Is there a complete gap above band 4 of a body-centred orthorhombic lattice with space group I2₁2₁2₁?

An atom in the infinite continuum has H = −∇² + V with

V = 1.5 sin x cos y + 2 cos x sin z − 1.5 sin y cos z.

The coordinates are the phases bᵢ·r of the conventional cell's reciprocal basis, so ∇² = ∂x² + 1.5∂y² + 2∂z², with energies in units of ħ²b₁²/2m. Reciprocal vectors G = (h, j, l) have integer entries with h + j + l even, and |G|² = h² + 1.5j² + 2l². Bound Δ = min E₅(k) − max E₄(k), over the whole Brillouin zone of the primitive cell.

Bounds are rounded outwards (lower ones down, upper ones up), and squared distances are rounded up. Percentages and bounds on Δ come from the printed numbers, unless marked “before rounding” or “by slope”.

Term by term V ≥ −(1.5×1 + 2×1 + 1.5×1) = −5, and subdividing the cell proves V ≥ v = −2.57. Treated as separate oscillators (uncertified), the wells give Δ ≈ 1.1.

well at (in units of π) | per primitive cell | V | curvatures κ | quanta √(2κ) | lowest level
(1.18, 1/4, 0.32) | 4 | −2.56 | 0.550, 1.89, 5.24 | 1.05, 1.94, 3.24 | 0.56

Symmetry and time reversal leave 1/8 of the zone, a polyhedron with corners Γ = (0, 0, 0), (1, 0, 0), (1, 1/6, 0), (0, 5/6, 0), (1, 0, 1/4), (1/2, 1/2, 1/2), (0, 0, 3/4), (1, 1/6, 1/4), (0, 5/6, 1/4) and (0, 1/6, 3/4), where |k|² ≤ 7/6. Plane waves up to a cutoff give upper bounds. On the rest H(k) ≥ d(G) = (|G| − |k|max)² − 2.57. If every d exceeds 2.7, subtracting Σ V|G⟩⟨G|V/(d − 2.7) over them (Schur) gives a lower matrix, whose levels below 2.7 are lower bounds at every k. Where a coarse search puts the edges, the two matrices give:

G² up to | waves | least d | E₄ at (0, 5/12, 0) | E₅ at (1, 0, 1/4)
8 | 27 | (√9 − 1.08)² − 2.57 ≈ 1.1 | ≤ 2.227, no lower bound | ≤ 1.839, no lower bound
14.5 | 67 | (√15.5 − 1.08)² − 2.57 ≈ 5.6 | [2.0882, 2.0947] | [1.719, 1.733]
24 | 151 | (√25 − 1.08)² − 2.57 ≈ 12.8 | [2.09230, 2.09253] | [1.72669, 1.72686]

With 151 waves, the symmetry points and corners (not all listed) show that Δ ≤ 1.727 − 1.833 = −0.106:

k | levels for V = 0 | lower bands, roughly | E₄ | E₅
Γ | 0, 5/2 (×4) | −0.62, 1.43, 1.46 | [1.647, 1.649] | [2.083, 2.084]
(1/2, 1/2, 0) | 5/8 (×2), 21/8 (×6) | −0.26, 0.21, 1.53 | [1.740, 1.741] | [2.232, 2.233]
(1/2, 0, 1/2) | 3/4 (×2), 9/4 (×4) | −0.24, 0.37, 1.25 | [1.833, 1.834] | [1.866, 1.867]
(0, 1/2, 1/2) | 7/8 (×2), 15/8 (×4) | −0.10, 0.21, 1.11 | [1.796, 1.798] | [1.892, 1.893]
(1, 0, 0) | 1 (×2), 3/2 (×2), 2 (×2) | 0.12, 0.17, 0.64 | [1.590, 1.591] | [2.109, 2.110]
(1, 0, 1/4) | 9/8 (×3), 13/8 (×2) | 0.003, 0.28, 0.72 | [1.669, 1.670] | [1.726, 1.727]

In between, use that H(k) − |k|² is affine in k. Cut the domain into nine cells and freeze the four lowest states of each centre. Their top Ritz value is at least E₄ and convex in k, so the corners prove E₄ ≤ 3.859:

corners (worst 6 cells) | top Ritz value there
Γ, (1, 1/6, 0), (0, 5/6, 0), (0, 5/6, 1/4) | 2.420, 3.859, 2.754, 2.511
Γ, (1, 0, 1/4), (0, 0, 3/4), (0, 1/6, 3/4) | 2.345, 3.729, 2.440, 2.318
Γ, (1, 1/6, 0), (1/2, 1/2, 1/2), (0, 5/6, 1/4) | 2.472, 3.538, 1.532, 2.928
Γ, (1, 0, 1/4), (1/2, 1/2, 1/2), (0, 1/6, 3/4) | 2.545, 3.264, 1.494, 2.807
Γ, (1, 0, 0), (1, 1/6, 0), (1, 1/6, 1/4) | 3.107, 1.661, 1.722, 1.792
Γ, (1, 0, 0), (1, 0, 1/4), (1, 1/6, 1/4) | 3.056, 1.685, 1.716, 1.789

For E₅, cut the domain afresh, and in each cell add to the lower matrix a large multiple of the projector on the centre's four lowest states. That has rank four, so the least eigenvalue μ is still at most E₅. For any point c, μ − |k − c|² is concave in k, so its least value at the corners bounds the whole cell. With rounded entries this gives E₅ ≥ 0.865:

corners (worst 6 cells) | μ there | c | squared distance to c | least difference
Γ, (1, 1/6, 0), (1/2, 1/2, 1/2), (0, 5/6, 1/4) | 1.621, 1.253, 2.361, 1.389 | (0.54, 0.47, 0.12) | 0.652, 0.379, 0.292, 0.524 | 0.865
Γ, (1, 0, 1/4), (1/2, 1/2, 1/2), (0, 1/6, 3/4) | 1.652, 1.208, 2.439, 1.345 | (0.54, 0.08, 0.48) | 0.762, 0.327, 0.267, 0.449 | 0.881
Γ, (1, 0, 1/4), (0, 0, 3/4), (0, 1/6, 3/4) | 1.712, 1.127, 1.601, 1.771 | (0.65, 0, 0.41) | 0.759, 0.174, 0.654, 0.696 | 0.947
Γ, (1, 1/6, 0), (0, 5/6, 0), (0, 5/6, 1/4) | 1.594, 1.246, 1.751, 1.786 | (0.61, 0.36, 0.08) | 0.580, 0.221, 0.721, 0.766 | 1.014
Γ, (1, 1/6, 0), (1/2, 1/2, 1/2), (1, 1/6, 1/4) | 1.584, 1.926, 1.183, 1.934 | (0.34, 0.34, 0.34) | 0.521, 0.712, 0.116, 0.497 | 1.063
Γ, (1/2, 1/2, 1/2), (0, 5/6, 1/4), (0, 1/6, 3/4) | 1.591, 2.297, 1.465, 1.373 | (0, 0.36, 0.4) | 0.515, 0.300, 0.382, 0.302 | 1.071

Conversely, E₄ ≥ 2.1675 at about (3×10⁻⁵, 0.341, 0) and E₅ ≤ 1.7046 at about (0, 0, 0.696), both found by the bisection below, so Δ ≤ −0.4629. The slack is the distance to that, as a share of its size. Now bisect the worst cell repeatedly, each half keeping its parent's bound if that is better. Here the corner values and distances aren't rounded. For comparison, the last column uses only that √(E + 2.57) has slope at most 1 in k, with at least as many cells.

cells | max E₄ ≤ | min E₅ ≥ | Δ ≥ | slack | time | Δ ≥, by slope
9 + 9 | 3.859 | 0.870 | −2.989 | 546% | 0.3 s | −6.994
40 + 40 | 2.667 | 1.426 | −1.241 | 168% | 2.3 s | −4.659
200 + 200 | 2.193 | 1.702 | −0.491 | 6.1% | 11 s | −2.367
800 + 800 | 2.1678 | 1.7036 | −0.4642 | 0.28% | 47 s | −1.343

So −0.4642 ≤ Δ ≤ −0.4629, and the bands overlap. Before rounding, the cutoff's uncertainty in the two levels behind the upper bound makes up 90% of this interval. Discarding the cells whose bounds rule them out puts the maximum within 0.003 of (0, 0.341, 0) and the minimum within 0.23 of (0, 0, 0.696), up to symmetry, so the overlap is indirect. The symmetry points and corners alone overestimate Δ by at least 1.726 − 1.834 + 0.4629 = 0.3549.

The same proof at other depths gives:

V scaled by | max E₄ | min E₅ | Δ
0.5 | [2.625, 2.660] | [1.675, 1.677] | [−0.985, −0.948]
1 | [2.1675, 2.1678] | [1.7036, 1.7046] | [−0.4642, −0.4629]
1.5 | [1.612, 1.697] | [1.408, 1.465] | [−0.289, −0.147]
2 | [1.074, 1.143] | [0.866, 0.920] | [−0.277, −0.154]